(s + d)⊗h pseudo-Jahn–Teller model with anharmonicity: lowest level of a sector

A level |s⟩ (σz = −1) and five degenerate levels |i⟩ (σz = +1) are mixed by five degenerate vibrations aᵢ. Their number of quanta, N = Σaᵢ†aᵢ, has no cut-off, and in units of one quantum
H = N + 0.5σz + 0.1N(N − 1) + 0.6Σᵢ(|s⟩⟨i| + |i⟩⟨s|)(aᵢ + aᵢ†).
Enclose the lowest energy E among the states that H connects to |s⟩ with no quanta.

Bounds are rounded outwards (lower ones down, upper ones up). Gaps, misses and percentage errors come from the printed numbers.

Rotations and reflections leave one state for each N: (Σaᵢ†²)ʲ on the starting state for N = 2j, and Σaᵢ†|i⟩⟨s| on that for N = 2j+1. Raising an |s⟩ state gives Σaᵢaᵢ† = N + 5 as the squared norm, and lowering it gives N. In this chain d(n) = ⟨n|H|n⟩ and β(n) = ⟨n−1|H|n⟩², counting sites from 0.
d(2j) = 2j − 0.5 + 0.1(2j)(2j−1) = 0.4j² + 1.8j − 0.5, β(2j) = 0.36(2j).
d(2j+1) = (2j+1) + 0.5 + 0.1(2j+1)(2j) = 0.4j² + 2.2j + 1.5, β(2j+1) = 0.36(2j+5).
Thus d = −0.5, 1.5, 1.7, 4.1, 4.7, 7.5, 8.5, 11.7, … and β = 0, 1.8, 0.72, 2.52, 1.44, 3.24, 2.16, 3.96, ….

For any weight q > 0, a link can lower the energy by at most qψ(n)² + (β/q)ψ(n−1)², by a completed square. So H ≥ diag R, with R(n) = d(n) − q(n) − β(n+1)/q(n+1) and q(0) = 0. The weights q(2j) = 2j and q(2j+1) = 0.5(2j+5) give
R(2j) = 0.4j² + 1.8j − 0.5 − 2j − 0.72 = 0.4j² − 0.2j − 1.22,
R(2j+1) = 0.4j² + 2.2j + 1.5 − 0.5(2j+5) − 0.36 = 0.4j² + 1.2j − 1.36.
So R = −1.22, −1.36, −1.02, 0.24, −0.02, … and E ≥ R(1) = −1.36.

Now keep sites 0 to 4 exact. For the tail, q(2j) = 1.25(2j) and q(2j+1) = 0.64(2j+5) give
R(2j) = 0.4j² + 1.8j − 0.5 − 1.25(2j) − 0.5625 = 0.4j² − 0.7j − 1.0625,
R(2j+1) = 0.4j² + 2.2j + 1.5 − 0.64(2j+5) − 0.288 = 0.4j² + 0.92j − 1.988.
Beyond site 4, R(n) ≥ R(6) = 0.4375 ≥ x = −1.239, so there the pivots of H − x, eliminated inwards by p(n) = d(n) − x − β(n+1)/p(n+1), are at least q(n). From q(5) = 5.76, rounding down:
p(4): 5.939 − 3.24/5.76 → 5.376
p(3): 5.339 − 1.44/5.376 → 5.071
p(2): 2.939 − 2.52/5.071 → 2.442
p(1): 2.739 − 0.72/2.442 → 2.444
p(0): 0.739 − 1.8/2.444 → 0.002
All are positive, so E ≥ −1.239. The state ψ = (50, −27, 10, −3, 1) has Σψ² = 3339 and Σdψ² = −1250 + 1093.5 + 170 + 36.9 + 4.7 = 55.1, and the links subtract 2(1350√1.8 + 270√0.72 + 30√2.52 + 3√1.44) ≥ 4183, so ⟨H⟩ ≤ (55.1 − 4183)/3339 ≤ −1.236.

The coupling lowers the level by S = d(0) − E ≈ 0.737. Each row is a separate certificate, whose pivots keep more digits than the worked ones.
last site kept | lower (pivots) | upper (chain cut there) | gap/S | time
1 | −1.37 (tail) | −1.17 | 0.27 | 3 ms
2 | −1.239 | −1.225 | 0.019 | 4 ms
3 | −1.23716 | −1.23642 | 0.0010 | 3 ms
4 | −1.237098 | −1.237029 | 9.4e-5 | 3 ms
5 | −1.2370742 | −1.2370725 | 2.3e-6 | 3 ms
6 | −1.237073821 | −1.237073745 | 1.0e-7 | 4 ms
(tail): set by the least R further out.

The bound −1.36 misses by 17% of S, of which 96.0% is ⟨R⟩ − R(1) and 4.0% the dropped squares. Uncertified, ⟨N⟩ ≈ 0.288 and ⟨σz⟩ ≈ −0.545.

Second-order perturbation theory about site 0 gives −0.5 − 1.8/2 ≈ −1.400, which is too low by 22% of S. Fourth order adds (1.8/2²)(1.8/2 − 0.72/2.2) ≈ 0.258, and the sum, −1.142, is too high by 13% of S.

With the couplings scaled by λ, new round weights, and the miss and S taken from each row's upper bound:
λ | bound from the least R | E | its miss/S
0.25 | −0.556250 | [−0.555282, −0.555281] | 1.8%
0.5 | −0.7250 | [−0.7111, −0.7110] | 6.6%
1.5 | −2.120 | [−1.939, −1.938] | 13%
2 | −2.940 | [−2.751, −2.750] | 8.4%
3 | −5.020 | [−4.624, −4.623] | 9.6%